Dicke model of 10 qubits with a diamagnetic term and a direct dipole coupling

N = 10 qubits with Pauli matrices X, Y, Z couple to an untruncated mode through q = a + a† and y = ΣXᵢ/√N. In units of a's quantum,
H = a†a + ΣZᵢ + 0.25q² + 0.2qy − 0.25y².
Enclose the ground energy E over all spin sectors, and ⟨q²⟩.

Bounds are rounded outwards (lower ones down, upper ones up), and product states' energies are rounded up. Gaps and percentage errors come from the printed numbers.

With |A|² = A†A, a†a = |a − a†|²/4 + q²/4 − 1/2, so the commuting coordinates x = (q, y) have the potential xᵀKx/4, with K = [2, 0.4; 0.4, −1]. The qubits' splitting is Δ = 2. If their total spin were an oscillator (Holstein–Primakoff), the squared frequencies would be the eigenvalues of diag(1, 2)(K + diag(0, 2)), so z² − 4z + 3.68 = 0 and z ≈ 1.43, 2.57. The unrounded roots estimate E as (Σ√z − 3)/2 − 10 ≈ −10.10030. A product state with ⟨X⟩ = 0, and each mode in its best Gaussian state, gives E ≤ −10.04289. Ritz's method on 891 permutation-symmetric states about it gives E ≤ −10.09138, a gain of C ≈ 0.0485.

From below, subtract |A|²/4 for one operator A on each mode and each qubit, as if the ground state were a Gaussian in x.
For a: A = (a − a†) + 1.4q + 0.14y. Its commutator leaves (1.4 − 1)/2 = 0.2.
For a qubit: A = −icY + 1.46(X − y/√10) + (0.19q + 1.05y)/√10. Its own X has the weight 1.46 + (1.05 − 1.46)/10 = 1.419, so c = 2/1.419 ≈ 1.409443 makes the commutator supply Z. In the sum over the group, Σ(X − y/√N)² = N − y² and its cross terms cancel, so the group costs 10(c² + 1.46²)/4 ≤ 10.29533.
Let W's rows be the linear forms in x that end each A. What is left of K is
K + diag(0, 1.46²) − WᵀW = [0.0039, 0.0045; 0.0045, 0.0095].
That is positive semidefinite, with the nonzero pivots 0.0039, 0.0043, so E ≥ 0.2 − 10.29533 = −10.09533.

With more digits, and with parts of W left out:
restriction | lower bound | gap/C | time
no x in the mode's A (adiabatic) | −10.786 | 14 | 20 ms
W diagonal | −10.286 | 4.0 | 10 ms
no q in the qubits' A | −10.106 | 0.30 | 10 ms
no y in the mode's A | −10.105 | 0.28 | 80 ms
no restriction | −10.09169 | 0.0064 | 10 ms
The oscillator estimate is too low by 18% of C.

Re-optimized squares give H + 0.05q² ≥ −10.05625 and H − 0.05q² ≥ −10.12908. Subtracting E ≤ −10.09138 and dividing shows 0.7026 ≤ ⟨q²⟩ ≤ 0.754 in the ground state, where a's vacuum has 1.

With one thing changed, and C taken afresh in each row:
change | product state's energy (⟨X⟩ = 0) | oscillator estimate | E | gap/C
mode–qubit couplings × 0.25 | −10.04289 | −10.08667 | [−10.07932, −10.07914] | 0.0050
× 0.5 | −10.04289 | −10.08934 | [−10.08176, −10.08155] | 0.0054
× 0.75 | −10.04289 | −10.09386 | [−10.08586, −10.08561] | 0.0059
× 1.5 | −10.04289 | −10.11959 | [−10.10898, −10.10841] | 0.0087
× 2 | −10.0428 | −10.1492 | [−10.1350, −10.1337] | 0.014
each N × 4 | −40.04289 | −40.10030 | [−40.09797, −40.09783] | 0.0025
each N × 20 | −200.042893 | −200.100298 | [−200.099822, −200.099790] | 5.6e-4